Raising a lower bound with cutting planes, one fixed square at a time: one Cl–Cl σ bond and one unpaired electron of Cl···Cl···NH₂ with Cl1 2.27 Å from Cl2 and 2.42 Å from N

The reacting complex Cl···Cl···NH₂, with Cl1 2.27 Å from Cl2 and 2.42 Å from N, in a straight line. We keep 3 electrons in 3 localized ROHF/def2-SVP orbitals of the doublet, and freeze the other 40. Filled in the mean field: 1 = σ(Cl1–Cl2). Half filled: 2 = p(N). Empty: 3 = σ*(Cl1–Cl2).

Let a_p and b_p remove an up and a down electron from orbital p, and E_pq = a_p†a_q + b_p†b_q. Then H = Σ h_pq E_pq + ½ Σ (pq|rs) (E_pq E_rs − δ_qr E_ps) is defined by these rounded integrals, with h_pq = h_qp and (pq|rs) = (qp|rs) = (rs|pq). Any others are set to zero. That can drop small repulsion integrals, apart from their mean field, which we add to h. With that and the rounding, this H is only a model of the active space. Energies are in millihartree.
h11 = −1241, h22 = −857, h33 = −876, h12 = −14, h13 = −37, h23 = −45
(11|11) = 474, (11|22) = 166, (11|33) = 418, (22|22) = 656, (22|33) = 210, (33|33) = 409
(12|12) = 7, (13|13) = 128, (23|23) = 17
(11|12) = −23, (11|13) = −6, (11|23) = 32, (22|12) = 37, (22|13) = 38, (22|23) = −73, (33|12) = −12, (33|13) = 18, (33|23) = 22
(12|13) = 20, (12|23) = −8, (13|23) = −11

E₀ is the lowest energy of this finite-basis H for 3 electrons with total spin 1/2. ⟨H⟩ is linear in the moments γ_pq = ⟨E_pq⟩ and Γ(pq|rs) = ⟨E_pq E_rs⟩ − δ_qr γ_ps, the spin-free one- and two-electron reduced density matrices (RDMs). As H is real, we can take the state to be real, with γ_pq = γ_qp and Γ(pq|rs) = Γ(rs|pq) = Γ(qp|sr). Minimizing ⟨H⟩ over all values of the moments that meet a chosen set of necessary conditions is a semidefinite program, and gives a lower bound (the variational 2-RDM method, or bootstrap).

Our operators are the excitations E_pq, the triplet excitations M_pq = √6 b_p†a_q, the singlet pairs S_pq = b_q a_p + b_p a_q, the triplet pairs T_pq = √6 a_q a_p, the hole pairs S† and T†, and c_p = √2 a_p and c†. The square roots only clear fractions. Averaging a state over all directions of its spin leaves γ and Γ unchanged, so we always do so, for trial states too. Then γ and Γ determine the averages of our operators' products. Normal ordering gives
⟨E_pq†E_rs⟩ = δ_pr γ_qs + Γ(qp|rs)
⟨M_pq†M_rs⟩ = 3δ_pr γ_qs − Γ(qp|rs) − 2Γ(qs|rp)
⟨S_pq†S_rs⟩ = Γ(pr|qs) + Γ(ps|qr)
⟨T_pq†T_rs⟩ = Γ(pr|qs) − Γ(ps|qr)
For holes, add 2δ_pq w_rs + 2δ_rs w_pq − δ_ps w_rq − δ_rq w_ps to each Γ(pq|rs), where w = δ − γ.

The N-representability conditions that we impose are:
- Sum rules, two for the number of electrons and one for the total spin: R = Σ γ_pp − 3, R_pq = Σ_r Γ(pq|rr) − 2γ_pq and V = Σ Γ(pq|qp) are zero.
- Box bounds: 0 ≤ γ_pp ≤ 2, 0 ≤ Γ(pp|qq) ≤ 4, and any other γ is within ±1 and Γ within ±2.
- ⟨A†A⟩ ≥ 0 for each single operator A above.
- The square O†O has ⟨O†O⟩ ≥ 0 for every real combination O of the operators in a chosen basis, so that their moment matrix ⟨A†B⟩ is positive semidefinite. It has a block for each type of operator, and the constant 1 counts as type E. Complete blocks give the P (S, T), Q (S†, T†) and G (E, M) conditions.

This H is small enough to diagonalize, so we do that first. To make a trial state, we take the main kets of the exact lowest state, and optimize and round their amplitudes. This trial state, which we don't normalize, gives an upper bound. In its kets, pq creates the singlet pair a_p†b_q† + a_q†b_p†, pp creates a_p†b_p†, and a lone p creates a_p†.
ψ = 200|11 2⟩ − 35|33 2⟩ + 7|22 3⟩ − 6|23 1⟩ − 5|33 1⟩ − 2|22 1⟩
Its energy is U ≈ −2563.531, and its correlation energy, counted from its first ket, is 24. The orbitals hold 1.94, 1.00 and 0.06 electrons. By the gap we mean U minus the lower bound, and by a gain or loss a rise or fall of the lower bound. We also solve with complete blocks beforehand, and use that bound and E₀ to judge our progress and decide when to stop.

We start with the operators that come nearest to annihilating ψ, those whose ⟨A†A⟩ in ψ is under 0.5 times its average over all states with this number and spin:
Block E: E12, E13, E23, E33
Block M: M11, M12, M13, M23, M33
Block S: all but S11 and S12
Block S†: all but S23† and S33†
Block T: T13, T23
Block T†: T12†, T13†
Block c: c3
Block c†: c1†
The bound is then −2964.

Instead of enlarging the basis, we now add cutting planes: single conditions ⟨O†O⟩ ≥ 0, in which O has up to 3 terms with fixed coefficients. The most violated cut on a few operators is the lowest eigenvector of their moment matrix at the minimizer. We also try 1 − θ times that matrix plus θ times the trial state's, which favours an O that nearly annihilates ψ. The eigenvectors are scaled and rounded to integers.

If the square averages to −v at the minimizer and to s in ψ, then moving the minimizer a fraction v/(v + s) of the way to ψ satisfies the cut. So its gain has the ceiling gap × v/(v + s). At each step we search all the operators, in the basis or not, for small sets that give a violated cut, and shortlist up to ten by cheap estimates that use ψ. We make their cuts for θ = 0, 0.5, 0.8 and 0.95, and discard any that the minimizer satisfies. We try the rest by solving again, and keep the best. Those that we show or work through are picked afterwards: the winner, and a random sample that favours cuts from the same set. Choices are made before rounding, and ties or very near ties are broken arbitrarily. Gains, losses and computed bounds follow from the rounded gaps, so a very small gain or loss shows as zero. Moments, matrix entries, weights and other diagnostics are each rounded from unrounded values, so they can disagree in the last digits, or show as zero when small. Numbers are computed in floating point unless they are called proved. Proved bounds are rounded outwards, and the windows between them come from the printed numbers, as do percentages. By the minimizer we mean the optimal moments, taken near their analytic centre if they aren't unique.

Steps 1 to 4, showing only what we keep:
step | gap | θ | O | ⟨O†O⟩ | in ψ | ceiling | gain
1 | 400 | 0.95 | 4 M13 − M31 | −42 | 0.7 | 393 | 223
2 | 176.5 | 0.8 | 3 M13 − M21 + M32 | −66 | 6.5 | 161 | 80.7
3 | 95.8 | 0.95 | 3 S11† + S23† | −23 | 1.7 | 89 | 34.5
4 | 61.3 | 0.5 | 2 M13 + M22 | −17 | 3.3 | 51 | 31.8

The dual solution is a certificate: it writes ⟨H⟩ as the bound plus nonnegative terms, such as weighted squares. A term's slack is its value in ψ, so the slacks add up to the gap and show where the bound, or ψ, falls short. In a tight certificate, an operator's square can therefore have a large weight only if the operator nearly annihilates ψ. A certificate's split into squares isn't unique, so squares that we quote in different places can come from different splits.

Step 5. The gap is 29.45. We try 33 cuts, and show 6.
Terms with most slack, taking at most one from each block: the square of M13 − 0.33 M21 + 0.33 M32 with weight 11 has 8; the square of M13 + 0.5 M22 with weight 8.0 has 7.
The minimizer has Γ(13|13) = −1.90 (−0.34 in ψ; coefficient 128 in ⟨H⟩, counting every term with this moment) and γ33 = 1.12 (0.06 in ψ). For A = S11†, B = S33† and C = S12†,
⟨A†A⟩ = 4 − 4γ11 + 2Γ(11|11) = 0.445
⟨A†B⟩ = 2Γ(13|13) = −3.79, ⟨B†B⟩ = 4 − 4γ33 + 2Γ(33|33) = 1.20
⟨A†C⟩ = −2γ12 + 2Γ(11|12) = 0.79, ⟨B†C⟩ = 2Γ(13|23) = 2.12, ⟨C†C⟩ = 2 − γ11 − γ22 + Γ(11|22) + Γ(12|21) = 1.40
In ψ, these entries are 0.12; −0.68, 3.87; −0.01, 0.04, 0.03.
θ | O | ⟨O†O⟩ | in ψ | ceiling | gain
0 | 2A + 2B − C | −34 | 10 | 22.8 | 1.66
0.5 | 2A − C + B | −18 | 1.6 | 27.0 | 2.04
0.95 | 4A − 2C + B | −38 | 0.5 | 29.1 | 7.65
0.5 | 2 E13 − E11 + E31 | −14 | 4.4 | 22.4 | 2.89
0.5 | 3 S23 − 2 S12 | −14 | 3.4 | 23.7 | 4.31
0.8 | 3 T12† − T23† | −6.8 | 3.2 | 20.0 | 1.46
We keep the square of 4 S11† − 2 S12† + S33†. To see why S11† and S33† go together, note that S11†|33 2⟩ = S33†|11 2⟩. These kets have amplitudes −35 and 200 in ψ, so they cancel in S11† + 0.17 S33†. Its square averages to 0.0048 in ψ, against 0.12 for S11† alone.

Step 6. The gap is 21.80. We try 22 cuts, and show 7.
Slack in each block or other part of the certificate, leaving out any that rounds to zero: box bounds 4.0, single operators 0.1, M 0.5, cuts 16.0, S 1.0, S† 0.2.
The minimizer has γ13 = 1 (0.02 in ψ; coefficient −74 in ⟨H⟩). For A = T12† and B = T23†,
⟨A†A⟩ = 6 − 3γ11 − 3γ22 + Γ(11|22) − Γ(12|21) = 0
⟨A†B⟩ = 3γ13 + Γ(12|23) − Γ(13|22) = 1.875, ⟨B†B⟩ = 6 − 3γ22 − 3γ33 + Γ(22|33) − Γ(23|32) = 3
In ψ, these entries are 0.093; 0.087, 2.90.
θ | O | ⟨O†O⟩ | in ψ | ceiling | gain
0 | 2A − B | −4.5 | 2.9 | 13.3 | 1.50
0.5 | 3A − B | −8.3 | 3.2 | 15.7 | 1.83
0.8 | 5A − B | −16 | 4.4 | 17.1 | 2.10
0.95 | 10A − B | −34 | 10 | 16.8 | 2.13
0 | 2 M12 + M32 | −4.5 | 3.0 | 13.1 | 1.50
0.8 | 2 S13 + 2 S23 − S12 | −6.5 | 0.88 | 19.2 | 3.25
0.95 | 14 T13 − T12 | −81 | 3.7 | 20.8 | 1.75
We keep the square of 2 S13 + 2 S23 − S12. Since S23 takes an electron from the nearly empty σ*(Cl1–Cl2), it nearly annihilates ψ, and its square averages to only 0.034 there.

Step 7. The gap is 18.55. We try 21 cuts, and show 7.
Terms with most slack: the square of M13 + 0.5 M22 with weight 7.0 has 5.8; the square of S11† + 0.33 S23† with weight 30 has 5.6; the square of M13 − 0.25 M31 with weight 56 has 2.3.
The minimizer has γ13 = 1 (0.02 in ψ; coefficient −74 in ⟨H⟩). For A = T12† and B = T23†,
⟨A†A⟩ = 6 − 3γ11 − 3γ22 + Γ(11|22) − Γ(12|21) = 0
⟨A†B⟩ = 3γ13 + Γ(12|23) − Γ(13|22) = 1.875, ⟨B†B⟩ = 6 − 3γ22 − 3γ33 + Γ(22|33) − Γ(23|32) = 3
In ψ, these entries are 0.093; 0.087, 2.90.
θ | O | ⟨O†O⟩ | in ψ | ceiling | gain
0 | 2A − B | −4.5 | 2.9 | 11.3 | 0.75
0.5 | 3A − B | −8.3 | 3.2 | 13.4 | 0.91
0.8 | 5A − B | −16 | 4.4 | 14.5 | 1.05
0.95 | 10A − B | −34 | 10 | 14.3 | 1.15
0.8 | 4 E13 − 1 | −7.0 | 1.8 | 14.8 | 0.87
0.8 | 4 E23 − E21 | −6.0 | 1.0 | 15.9 | 1.50
0.5 | 3 M12 + M32 | −8.2 | 3.3 | 13.2 | 0.91
We keep the square of 4 E23 − E21. Since E23 takes an electron from the nearly empty σ*(Cl1–Cl2), it nearly annihilates ψ, and its square averages to only 0.034 there.

Step 8. The gap is 17.05. We try 20 cuts, and show 7.
The minimizer has Γ(12|23) = 0.63 (0.04 in ψ; coefficient −16 in ⟨H⟩) and γ13 = −0.5 (0.02 in ψ; coefficient −74 in ⟨H⟩). For A = S12† and B = S23†,
⟨A†A⟩ = 2 − γ11 − γ22 + Γ(11|22) + Γ(12|21) = 0
⟨A†B⟩ = −γ13 + Γ(12|23) + Γ(13|22) = 0.625, ⟨B†B⟩ = 2 − γ22 − γ33 + Γ(22|33) + Γ(23|32) = 1
In ψ, these entries are 0.031; 0.039, 0.97.
θ | O | ⟨O†O⟩ | in ψ | ceiling | gain
0 | 2A − B | −1.5 | 0.94 | 10.5 | 2.25
0.5 | 3A − B | −2.7 | 1.0 | 12.4 | 2.55
0.8 | 5A − B | −5.2 | 1.4 | 13.4 | 2.39
0.95 | 9A − B | −10 | 2.8 | 13.3 | 0.94
0.5 | 3 E12 − E32 | −2.7 | 1.0 | 12.4 | 2.13
0.5 | 4 M23 + M21 | −6.0 | 4.3 | 9.9 | 1.59
0 | 3 T23 − T12 | −3.7 | 3.6 | 8.6 | 1.14
We keep the square of 3 S12† − S23†.

Step 9. The gap is 14.50. We try 22 cuts, and show 8.
Slack by part: cuts 12.0, M 1.2, S 1.2, S† 0.1.
The minimizer has Γ(13|13) = −0.46 (−0.34 in ψ; coefficient 128 in ⟨H⟩) and Γ(33|33) = 0.01 (0.06 in ψ). For A = S33, B = S11 and C = S23,
⟨A†A⟩ = 2Γ(33|33) = 0.018
⟨A†B⟩ = 2Γ(13|13) = −0.91, ⟨B†B⟩ = 2Γ(11|11) = 3.64
⟨A†C⟩ = 2Γ(23|33) = −0.06, ⟨B†C⟩ = 2Γ(12|13) = −0.53, ⟨C†C⟩ = Γ(22|33) + Γ(23|32) = 0.19
In ψ, these entries are 0.121; −0.677, 3.87; 0.015, −0.07, 0.034.
θ | O | ⟨O†O⟩ | in ψ | ceiling | gain
0 | 3A + B + C | −2.9 | 0.88 | 11.1 | 0.16
0.5 | 4A + 2C + B | −5.7 | 0.49 | 13.4 | 3.53
0.8 | 5A + B + C | −6.5 | 0.17 | 14.1 | 3.86
0.95 | 11A + 2B + C | −27 | 0.4 | 14.3 | 2.62
0.8 | 10 E13 + 2 E31 + E21 | −10 | 0.7 | 13.6 | 1.78
0.5 | 5 M13 − M21 − M31 | −5.3 | 2.2 | 10.2 | 0.78
0.95 | 11 S33 + 2 S11 − S12 | −31 | 0.2 | 14.4 | 0.18
0.95 | 6 S33 + S11 | −6.7 | 0.10 | 14.3 | 1.75
We keep the square of 5 S33 + S11 + S23. Note that S33|33 2⟩ = S11|11 2⟩. These kets have amplitudes −35 and 200 in ψ, so they cancel in S33 + 0.17 S11. Its square averages to 0.0025 in ψ, against 0.12 for S33 alone.

Step 10. The gap is 10.64. We try 19 cuts, and show 7.
Slack by part: cuts 9.2, M 0.4, S 0.4, S† 0.2, T 0.4.
Terms with most slack: the square of S11† + 0.33 S23† with weight 22 has 4.0; the square of S11† − 0.5 S12† + 0.25 S33† with weight 44 has 1.5.
The minimizer has Γ(12|13) = −0.21 (−0.03 in ψ; coefficient 40 in ⟨H⟩) and Γ(11|11) = 1.83 (1.93 in ψ). For A = S11†, B = S23† and C = S33†,
⟨A†A⟩ = 4 − 4γ11 + 2Γ(11|11) = 0.173
⟨A†B⟩ = 2Γ(12|13) = −0.42, ⟨B†B⟩ = 2 − γ22 − γ33 + Γ(22|33) + Γ(23|32) = 0.966
⟨A†C⟩ = 2Γ(13|13) = −0.93, ⟨B†C⟩ = −2γ23 + 2Γ(23|33) = −0.24, ⟨C†C⟩ = 4 − 4γ33 + 2Γ(33|33) = 3.73
In ψ, these entries are 0.1232; −0.068, 0.97; −0.677, 0.00, 3.87.
θ | O | ⟨O†O⟩ | in ψ | ceiling | gain
0 | 4A + 2B + C | −4.8 | 3.2 | 6.4 | 1.02
0.5 | 4A + B + C | −3.8 | 0.85 | 8.7 | 1.81
0.8 | 11A + 2B + 2C | −22 | 1.5 | 10.0 | 2.62
0.95 | 11A + 2C + B | −14 | 0.1 | 10.6 | 2.89
0 | 3 E12 − E32 | −0.36 | 1.0 | 2.82 | 0.35
0 | 4 M13 − M21 − M31 | −2.9 | 2.7 | 5.5 | 0.69
0 | 8 M13 − 2 M31 + M22 | −4.3 | 4.4 | 5.3 | 0.80
We keep the square of 11 S11† + 2 S33† + S23†.

Step 11. The gap is 7.75. We try 19 cuts, and show 7.
Slack by part: single operators 0.1, cuts 6.6, M 0.4, S 0.3, S† 0.2, T 0.2.
The minimizer has γ23 = −0.35 (0.01 in ψ; coefficient −90 in ⟨H⟩). For A = S22† and B = S23†,
⟨A†A⟩ = 4 − 4γ22 + 2Γ(22|22) = 0
⟨A†B⟩ = −2γ23 + 2Γ(22|23) = 0.70, ⟨B†B⟩ = 2 − γ22 − γ33 + Γ(22|33) + Γ(23|32) = 1
In ψ, these entries are 0.0024; −0.003, 0.97.
θ | O | ⟨O†O⟩ | in ψ | ceiling | gain
0 | 2A − B | −1.8 | 1.0 | 5.0 | 1.10
0.5 | 3A − B | −3.2 | 1.0 | 5.9 | 1.31
0.8 | 6A − B | −7.4 | 1.1 | 6.7 | 1.51
0.95 | 20A − B | −27 | 2.1 | 7.2 | 1.64
0.5 | 5 M23 + M22 | −7.5 | 5.3 | 4.5 | 1.22
0 | 3 S13 + S12 | −1.1 | 1.0 | 4.1 | 0.89
0 | 2 S13 − 2 S33 + S12 | −1.5 | 1.4 | 4.0 | 1.48
We keep the square of 20 S22† − S23†.

Step 12. The gap is 6.11. We try 20 cuts, and show 6.
The minimizer has γ11 = 1.99 (1.94 in ψ) and Γ(13|23) = 0.20 (0.02 in ψ; coefficient −22 in ⟨H⟩). For A = S12†, B = S11† and C = S33†,
⟨A†A⟩ = 2 − γ11 − γ22 + Γ(11|22) + Γ(12|21) = 0.007
⟨A†B⟩ = −2γ12 + 2Γ(11|12) = −0.0025, ⟨B†B⟩ = 4 − 4γ11 + 2Γ(11|11) = 0.0277
⟨A†C⟩ = 2Γ(13|23) = 0.404, ⟨B†C⟩ = 2Γ(13|13) = −0.355, ⟨C†C⟩ = 4 − 4γ33 + 2Γ(33|33) = 3.946
In ψ, these entries are 0.031; −0.0105, 0.1232; 0.045, −0.677, 3.87.
θ | O | ⟨O†O⟩ | in ψ | ceiling | gain
0 | 6A − 4B − C | −2.9 | 1.5 | 4.0 | 1.02
0.5 | 5B − 5A + C | −2.7 | 1.0 | 4.5 | 1.34
0.8 | 6B − 3A + C | −1.6 | 0.57 | 4.5 | 0.82
0.5 | 7 S33 − 2 S12 + S11 | −8.3 | 2.8 | 4.6 | 0.00
0 | 3 S33 − S12 | −1.4 | 1.8 | 2.67 | 0.16
0.95 | 14 S12† − S23† | −2.6 | 6.0 | 1.85 | 0.15
We keep the square of 5 S11† − 5 S12† + S33†.

Step 13. The gap is 4.77. We try 17 cuts, and show 5.
Terms with most slack: the square of E23 − 0.25 E21 with weight 20 has 1.3; the square of S12† − 0.33 S23† with weight 9.0 has 1.0.
The minimizer has Γ(12|23) = 0.27 (0.04 in ψ; coefficient −16 in ⟨H⟩). For A = E12 and B = E32,
⟨A†A⟩ = γ22 + Γ(12|21) = 0.0677
⟨A†B⟩ = Γ(12|23) = 0.2694, ⟨B†B⟩ = γ22 + Γ(23|32) = 0.941
In ψ, these entries are 0.033; 0.039, 0.97.
θ | O | ⟨O†O⟩ | in ψ | ceiling | gain
0 | 7A − 2B | −0.46 | 4.4 | 0.45 | 0.09
0.5 | 5A − B | −0.061 | 1.4 | 0.20 | 0.01
0.5 | 5 E12 + E13 − E32 | −0.17 | 1.5 | 0.49 | 0.05
0.5 | 5 M11 + 5 M13 − M31 | −4.0 | 0.53 | 4.2 | 0.24
0.95 | 9 S13† − 6 S11† − S33† | −5.8 | 0.22 | 4.6 | 0.35
We keep the square of 9 S13† − 6 S11† − S33†.

Step 14. The gap is 4.42. We try 19 cuts, and show 5.
Slack by part: cuts 3.76, M 0.18, S 0.38, S† 0.10.
The minimizer has Γ(13|33) = 0.006 (−0.005 in ψ; coefficient 36 in ⟨H⟩) and Γ(13|13) = −0.38 (−0.34 in ψ; coefficient 128 in ⟨H⟩). For A = S13, B = S33 and C = S11,
⟨A†A⟩ = Γ(11|33) + Γ(13|31) = 0.002
⟨A†B⟩ = 2Γ(13|33) = 0.011, ⟨B†B⟩ = 2Γ(33|33) = 0.155
⟨A†C⟩ = 2Γ(11|13) = 0.12, ⟨B†C⟩ = 2Γ(13|13) = −0.76, ⟨C†C⟩ = 2Γ(11|11) = 3.82
In ψ, these entries are 0.0015; −0.01015, 0.121; 0.058, −0.677, 3.867.
θ | O | ⟨O†O⟩ | in ψ | ceiling | gain
0 | 4A − 4B − C | −1.1 | 0.27 | 3.5 | 0.23
0.5 | 6A − 5B − C | −1.9 | 0.09 | 4.2 | 0.29
0.95 | 9A − 5B − C | −2.9 | 0.11 | 4.3 | 0.32
0.5 | 7 S22† + 5 S12† − S23† | −1.7 | 0.92 | 2.87 | 0.24
0.5 | 7 S12† − S23† | −0.86 | 1.9 | 1.38 | 0.09
We keep the square of 9 S13 − 5 S33 − S11.

Step 15. The gap is 4.10. We try 19 cuts, and show 8.
The minimizer has Γ(12|23) = 0.21 (0.04 in ψ; coefficient −16 in ⟨H⟩) and Γ(12|22) = −0.004 (0.011 in ψ; coefficient 74 in ⟨H⟩). For A = S12†, B = S22† and C = S23†,
⟨A†A⟩ = 2 − γ11 − γ22 + Γ(11|22) + Γ(12|21) = 0.032
⟨A†B⟩ = −2γ12 + 2Γ(12|22) = −0.0133, ⟨B†B⟩ = 4 − 4γ22 + 2Γ(22|22) = 0.0058
⟨A†C⟩ = −γ13 + Γ(12|23) + Γ(13|22) = 0.21, ⟨B†C⟩ = −2γ23 + 2Γ(22|23) = 0.082, ⟨C†C⟩ = 2 − γ22 − γ33 + Γ(22|33) + Γ(23|32) = 0.97
In ψ, these entries are 0.031; −0.00846, 0.0024; 0.039, −0.003, 0.97.
θ | O | ⟨O†O⟩ | in ψ | ceiling | gain
0 | 3A + 3B − C | −0.68 | 0.90 | 1.76 | 0.21
0.5 | 7B + 5A − C | −2.1 | 0.92 | 2.85 | 0.29
0.8 | 17B + 7A − C | −4.7 | 0.73 | 3.5 | 0.28
0.95 | 40B + 12A − C | −10 | 0.5 | 3.9 | 0.26
0.5 | 6 E12 + E13 − E32 | −0.45 | 1.8 | 0.82 | 0.05
0 | 5 E12 − E32 | −0.28 | 1.4 | 0.68 | 0.05
0.95 | 17 S33 + 3 S11 − S12 | −2.6 | 0.02 | 4.1 | 0.00
0 | 5 S12† − S23† | −0.33 | 1.4 | 0.78 | 0.08
We keep the square of 7 S22† + 5 S12† − S23†.

With 15 cuts, the bound is −2567.34 and the gap is 3.81. We stop here to keep the program small. These are the cuts' weights in the final certificate, and what each is now worth:
step | gain when added | weight now | loss if removed now
1 | 223 | 0 | 0.00
2 | 80.7 | 0 | 0.00
3 | 34.5 | 0 | 0.00
4 | 31.8 | 0 | 0.00
5 | 7.65 | 0.53 | 0.74
6 | 3.25 | 0 | 0.00
7 | 1.50 | 1.6 | 1.57
8 | 2.55 | 0.31 | 0.08
9 | 3.86 | 0.92 | 2.46
10 | 2.89 | 0.83 | 5.15
11 | 1.64 | 0 | 0.00
12 | 1.34 | 0.89 | 2.05
13 | 0.35 | 0.28 | 0.70
14 | 0.32 | 0.21 | 0.37
15 | 0.29 | 0.16 | 0.29
Putting the cuts' terms into the basis instead (9 more operators), so that the solver can choose the coefficients, leaves a gap of 0.132.

Completing every block, which gives all of P, Q and G, would leave a gap of 0.132. Adding the T1 and T2 conditions as well, ⟨O†O + OO†⟩ ≥ 0 for every cubic O, would leave 0.030.

For a proof in whole numbers, we take the conditions that we chose, and leave out operators or split blocks wherever that loses little. We then search for whole numbers near their sum-of-squares certificate for 100⟨H⟩, by lattice reduction and simulated annealing, having found nothing good enough for 4⟨H⟩, 10⟨H⟩, 20⟨H⟩ or 40⟨H⟩. Each Gram matrix Z below is given by its lower triangle. It is positive semidefinite, since in Gaussian elimination every pivot is positive, and so Σ Z_AB ⟨A†B⟩ ≥ 0.

M11: 4224
M12: −966 226
M13: 628 −140 100
Pivots: 4224, 5.1, 4.1

S13: 9693
S22: −29 9495
S23: −1100 −4068 1952
S33: −554 425 −84 68
Pivots: 9693, 9495, 81, 2.7

S22†: 5372
S13†: −371 4429
S12†: 1340 1860 1537
S11†: 175 −209 0 26
Pivots: 5372, 4403, 337, 5.8

Single squares, with |O|² = O†O: 180|4 E23 − E21|² + 98|5 S33 + S11 + S23|² + 7|9 S13 − 5 S33 − S11|² + 103|4 S11† − 2 S12† + S33†|² + 82|11 S11† + 2 S33† + S23†|² + 69|5 S11† − 5 S12† + S33†|² + 19|9 S13† − 6 S11† − S33†|² + 16|7 S22† + 5 S12† − S23†|²
Sum rules: −51258 R + 9816 R11 − 200 R12 + 7760 R13 + 3162 R22 + 2120 R23 + 15690 R33 − 1664 V
Subtract the averages of all these from 100⟨H⟩. For example, these coefficients of 100⟨H⟩ split as follows:
γ13: −7400 = 3508 (single squares) + 3768 (M) + 836 (S†) − 15520 (sum rules) + 8 (remainder)
γ23: −9000 = −208 (single squares) − 840 (M) − 3720 (S†) − 4240 (sum rules) + 8 (remainder)
Γ(12|13): 4000 = 4000 (single squares)
Γ(12|21): 700 = 2717 (single squares) − 226 (M) + 1537 (S†) − 3328 (sum rules)
Γ(12|22): 7400 = 2240 (single squares) + 5360 (S†) − 200 (sum rules)
Γ(13|13): 12800 = 12800 (single squares)
Γ(13|22): 7600 = −160 (single squares) + 7760 (sum rules)
Γ(22|23): −14600 = −448 (single squares) − 16272 (S) + 2120 (sum rules)
The remainder is −256774 + 8γ13 + 8γ23 + 266Γ(11|33) + 4Γ(13|23), which by the box bounds is at least −256798.
So E₀ ≥ −256798/100. The computed bound was −2567.34, so this shorter proof gives up 0.64.

With the trial state, we have proved −2567.98 ≤ E₀ ≤ −2563.53, a window of 4.45, or 19% of ψ's correlation energy. Our earlier diagonalization gave E₀ ≈ −2563.56, so the lower bound is off by 4.42 and the upper by 0.03.